Temple's bound for H₇⁶⁺ as a capped trigonal antiprism

Nuclei 1–3 (charge 1) are at height z = 1, 1.5 from the z axis, at azimuths 0°, 120° and 240°; nuclei 4–6 (charge 1) are at height z = −1, 1.5 from the z axis, at azimuths 60°, 180° and 300°; nucleus 7 (charge 1) is at (0,0,4). They are held fixed. An electron in ℝ³, at distances r₁, …, r₇ from them, has H = −½Δ − 1/r₁ − … − 1/r₇ in atomic units. We enclose its ground energy E from a trial function's mean ⟨H⟩ and variance σ².

Bounds are rounded outwards (lower ones down, upper ones up), and gaps come from the printed numbers. Each basis's ⟨H⟩ and Eckart's numerator are rounded up, and ρ and Eckart's denominator down.

The point group C₃v makes the sites within {1–3} and {4–6} equivalent. The distances, which the sums use unrounded, are
site | to 1 | to 2 | to 3 | to 4 | to 5 | to 6 | to 7 | others' charge/distance, summed | ⟨H⟩ in its 1s orbital
1 | 0 | 2.60 | 2.60 | 2.5 | 3.61 | 2.5 | 3.35 | 2.15 | −2.61
4 | 2.5 | 2.5 | 3.61 | 0 | 2.60 | 2.60 | 5.22 | 2.04 | −2.50
7 | 3.35 | 3.35 | 3.35 | 5.22 | 5.22 | 5.22 | 0 | 1.47 | −1.96

The ground state has no node, so the group leaves it unchanged, and all trial functions below are invariant too. If ρ is at most the next level of that symmetry, then ⟨(H−E)(H−ρ)⟩ ≥ 0, so E ≥ ⟨H⟩ − σ²/(ρ − ⟨H⟩) once ⟨H⟩ < ρ. Birman–Schwinger with N Sturmian shells on each of the 7 sites and a bounded tail certifies these floors under the first three such levels:
N | lowest | second | third | time
2 | −4.54 | −4.51 | −4.50 | 20 ms
4 | −3.15 | −2.73 | −2.48 | 20 ms
6 | −3.06 | −2.56 | −2.09 | 60 ms
8 | −3.05 | −2.53 | −2.04 | 0.1 s
12 | −3.04 | −2.52 | −2.02 | 1.8 s
14 | −3.037 | −2.515 | −2.015 | 6.0 s
So take ρ = −2.52.

As a first trial function u, add up
10e^(−0.5rᵢ²) + 5e^(−3rᵢ²) for i = 1–3;
7e^(−0.5rᵢ²) + 4e^(−3rᵢ²) for i = 4–6;
e^(−0.5r₇²).
With T = −½Δ and V = T − H, normalized u has ⟨T⟩ = 0.450, ⟨V⟩ = 3.381, ‖Tu‖² = 0.787, 2⟨Tu,Vu⟩ = 4.182 and ⟨V²⟩ = 12.407. So ⟨H⟩ is in [−2.932, −2.931] and σ² = ‖Hu‖² − ⟨H⟩² ≈ 0.787 − 4.182 + 12.407 − 8.594, from unrounded integrals, is at most 0.419, which gives E ≥ −2.932 − 0.419/0.411 ≥ −3.96.

Now give each site Gaussians with exponents 0.025×2.5ʲ, j = 0–31 for s, 1–10 for p, 1–6 for d and 2–4 for f, and keep their combinations of that symmetry; the interval integrals take 21 s. Temple uses the Ritz vector, and Lehmann's bound is Temple's maximized over the basis, which grows in j or in angular momentum, whichever gives the smaller σ². The split is the percentage of σ² within 0.12 of a site, from 0.12 to 1.2, and beyond 1.2 (uncertified).
basis | size | ⟨H⟩ | σ² ≤ | split | Temple | Lehmann | its gap/(−E)
s, j≤3 | 12 | −2.910 | 0.483 | 29/49/22 | −4.15 | −4.07 | 38%
sp, j≤3 | 27 | −2.990 | 0.317 | 38/52/10 | −3.67 | −3.63 | 21%
sp, j≤6 | 51 | −3.027 | 0.196 | 80/14/6 | −3.42 | −3.37 | 11%
sp, j≤10 | 83 | −3.0287 | 0.0542 | 66/11/23 | −3.136 | −3.126 | 3.2%
sp, j≤15 | 98 | −3.0287 | 0.0224 | 18/25/57 | −3.073 | −3.065 | 1.2%
spd, j≤15 | 140 | −3.03516 | 0.00424 | 85/3/12 | −3.0434 | −3.0432 | 0.26%
spd, j≤20 | 155 | −3.03516 | 0.00102 | 37/13/50 | −3.0372 | −3.0370 | 0.061%
spdf, j≤20 | 185 | −3.035295 | 0.000382 | 96/1/3 | −3.03604 | −3.03603 | 0.024%
spdf, j≤25 | 200 | −3.035295 | 5.55×10⁻⁵ | 70/7/23 | −3.03541 | −3.03540 | 0.0035%
spdf, j≤31 | 218 | −3.0352953 | 2.08×10⁻⁵ | 18/19/63 | −3.035336 | −3.035332 | 0.0012%
In the last row Temple's bound is 2.08×10⁻⁵/0.515 ≈ 4.0×10⁻⁵ under ⟨H⟩, and beats the Sturmian floor −3.037.

Raising the top exponent from 2.3×10⁶ to 2.2×10⁸ divides σ² by 6.9 and lifts Temple's bound by 0.00063, while the unrounded ⟨H⟩ moves by less than 10⁻⁹. A missing cusp costs variance in proportion to (charge × ψ)² at the site. The best ψ has |ψ| = 0.25 at {1–3}, |ψ| = 0.20 at {4–6} and |ψ| = 0.016 at {7}, which, counting every site, predicts shares of 61%, 39% and <1%; within 0.12 of the sites, the row spdf, j≤20 has 62%, 38% and <1%.

Leaving out some of the 218 functions moves the two unrounded bounds as follows:
left out | ⟨H⟩ rises by | Lehmann falls by
j>10 | 5.4×10⁻⁶ | 0.063
exponents up to 0.0625 | 5.8×10⁻⁷ | 4.5×10⁻⁶
p | 0.0021 | 0.022
d | 0.0019 | 0.011
f | 0.00013 | 0.00092
those on {1–3} | 0.028 | 0.027
those on {4–6} | 0.017 | 0.010
those on {7} | 5.4×10⁻⁵ | 0.00019

The second level's floor from N = 2, −4.51, is under E itself and can't serve as ρ. With ρ = −2.73 from N = 4, Temple's last gap would be 6.8×10⁻⁵ in place of 4.0×10⁻⁵. Lehmann's method with two levels under ρ = −2.02 gives E ≥ −3.035314. Its floor for the second level of this symmetry, with the second Ritz value, puts that level in [−2.511942, −2.511866], which is [0.523353, 0.523448] above E. By Eckart's inequality, at most (⟨H⟩ − E)/(ρ − E) ≤ 1.9×10⁻⁵/0.515 ≤ 3.7×10⁻⁵ of the last Ritz vector's squared norm lies outside the true state. Altogether −3.035314 ≤ E ≤ −3.0352953.